Exact dimer ground states of a spin-½ chain with two dimers per cell

Each cell n ∈ ℤ has spins aₙ, bₙ, cₙ and dₙ of length ½ (ħ = 1), in that order. With Tₙ = aₙ + bₙ and Uₙ = cₙ + dₙ,

H = D + λV, D = Σₙ [0.5 Tₙ² + Uₙ²], V = Σₙ [dₙ·Tₙ₊₁ + dₙ·Uₙ₊₁ + 2 bₙ₊₁·Uₙ + cₙ₊₁·Uₙ].

Singlets on these dimers have energy 0. Bracket the range −λ₋ ≤ λ ≤ λ₊ in which no state is lower.

Bounds are rounded outwards (lower ones down, upper ones up), but values after ≈ are rounded to the nearest. Percentages come from the printed bounds.

If C is a spin, or a sum of spins, outside a dimer of total spin T, and has length at most ℓ, then −r T²/2 ≤ C·T ≤ ℓ T²/2, with r = 1 for ℓ = ½ and ℓ + 1 otherwise, the triplet being the worst case. H ≥ 0 as long as each dimer's term in D pays for its terms in λV.

For λ > 0, the terms of V, grouped by dimer, obey dₙ₋₁·Tₙ ≥ −Tₙ²/2 and (dₙ₋₁ + bₙ₊₁ + cₙ₊₁)·Uₙ + bₙ₊₁·Uₙ ≥ −(5/2 + 1) Uₙ²/2, so λ₊ ≥ 4/7. H is also the sum of the translates of

(5/12) T₂² + (1/12) T₃² + 0.25 U₁² + 0.75 U₂² + λ[(5/6) d₁·T₂ + (1/6) d₂·T₃ + d₁·U₂ + b₂·U₁ + b₃·U₂ + (1/6) c₂·U₁ + (5/6) c₃·U₂],

which on c₁…c₃ first turns negative at |λ| = 0.6644 for total spin ½, 0.6823 for 3/2, 0.8176 for 5/2 and 3.2919 for 7/2 (and no sooner for any other), so λ₊ ≥ 0.664.

Any state with ⟨λV⟩ < 0 wins once |λ| > ⟨D⟩/|⟨V⟩|. Trial states that gained little or nothing are left out. As a product state that repeats every two cells, couple b₂ + c₂ (spin 1) with d₁ to total spin ½, pointing up, so that, for example, ⟨d₁·b₂⟩ = −1/2, ⟨bᶻ₂⟩ = 1/3 and ⟨dᶻ₁⟩ = −1/6; likewise b₃ + c₃ with d₂, pointing down; point a₁ up and a₂ down. Per cell this has ⟨D⟩ = 79/36 and ⟨V⟩ = −25/9, so λ₊ ≤ 79/100 ≈ 0.7900. The best state of a finite run, with singlets elsewhere, gives λ₊ ≤ 0.7755 on c₁…b₃ (total spin 1), 0.7608 on c₁…d₃ (1) and 0.7420 on c₁…b₄ (1). Matrix-product states of bond dimension χ give λ₊ ≤ 2.3203/3.2070 ≤ 0.7236 (χ = 4), 1.7977/2.5834 ≤ 0.6959 (χ = 8) and 1.6850/2.4346 ≤ 0.6922 (χ = 16). The shares printed above for c₁…c₃ are rounded, so its optimized bound below is higher. Sharing each term among its copies in a cluster, equally or optimally, gives these lower bounds on λ₊:

best cluster tried of each length | equal shares | optimized | short of 0.6922 by | time
c₁…d₂ | 0.556 | 0.612 | 12% | 0.04 s
b₁…d₂ | 0.556 | 0.612 | 12% | 0.04 s
d₁…c₃ | 0.619 | 0.645 | 6.8% | 0.05 s
c₁…c₃ | 0.622 | 0.666 | 3.8% | 0.1 s
c₁…d₃ | 0.566 | 0.666 | 3.8% | 0.3 s
b₁…d₃ | 0.566 | 0.666 | 3.8% | 0.8 s
d₁…c₄ | 0.6479 | 0.670 | 3.2% | 5 s

So 0.67 ≤ λ₊ ≤ 0.6922. The lower bound comes from the row d₁…c₄, and the upper from the state with χ = 16, by separate certificates that are not printed.

For λ < 0, the terms of −V, grouped by dimer, obey −dₙ₋₁·Tₙ ≥ −(1/2) Tₙ²/2 and −(dₙ₋₁ + bₙ₊₁ + cₙ₊₁)·Uₙ − bₙ₊₁·Uₙ ≥ −(3/2 + 1/2) Uₙ²/2, so λ₋ ≥ 1. H is also the sum of the translates of

0.5 T₂² + 0.75 U₁² + 0.25 U₂² + λ[d₁·T₂ + d₁·U₂ + 2 b₂·U₁ + c₂·U₁],

which on c₁…d₂ first turns negative at |λ| = 1.1785 for total spin 1, 1.1332 for 2 and 1.2000 for 3 (and no sooner for any other), so λ₋ ≥ 1.133.

As a product state that repeats every cell, point a₁, b₁, c₁, d₁ up. Per cell this has ⟨D⟩ = 3 and ⟨V⟩ = 5/2, so λ₋ ≤ 6/5. Matrix-product states give λ₋ ≤ 2.2606/1.9447 ≤ 1.1625 (χ = 8). The shares printed above for c₁…d₂ are rounded, so its optimized bound below is higher. Clusters give these lower bounds on λ₋:

best cluster tried of each length | equal shares | optimized | short of 1.1625 by | time
c₁…d₂ | 1.010 | 1.138 | 2.1% | 0.03 s
b₁…d₂ | 1.010 | 1.138 | 2.1% | 0.03 s
c₁…b₃ | 1.146 | 1.1479 | 1.3% | 0.06 s
c₁…c₃ | 1.076 | 1.148 | 1.2% | 0.09 s
c₁…d₃ | 1.017 | 1.151 | 0.99% | 0.2 s
b₁…d₃ | 1.017 | 1.151 | 0.99% | 0.7 s
c₁…b₄ | 1.138 | 1.1539 | 0.74% | 5 s

So 1.1539 ≤ λ₋ ≤ 1.1625. The lower bound comes from the row c₁…b₄, and the upper from the state with χ = 8, by separate certificates that are not printed.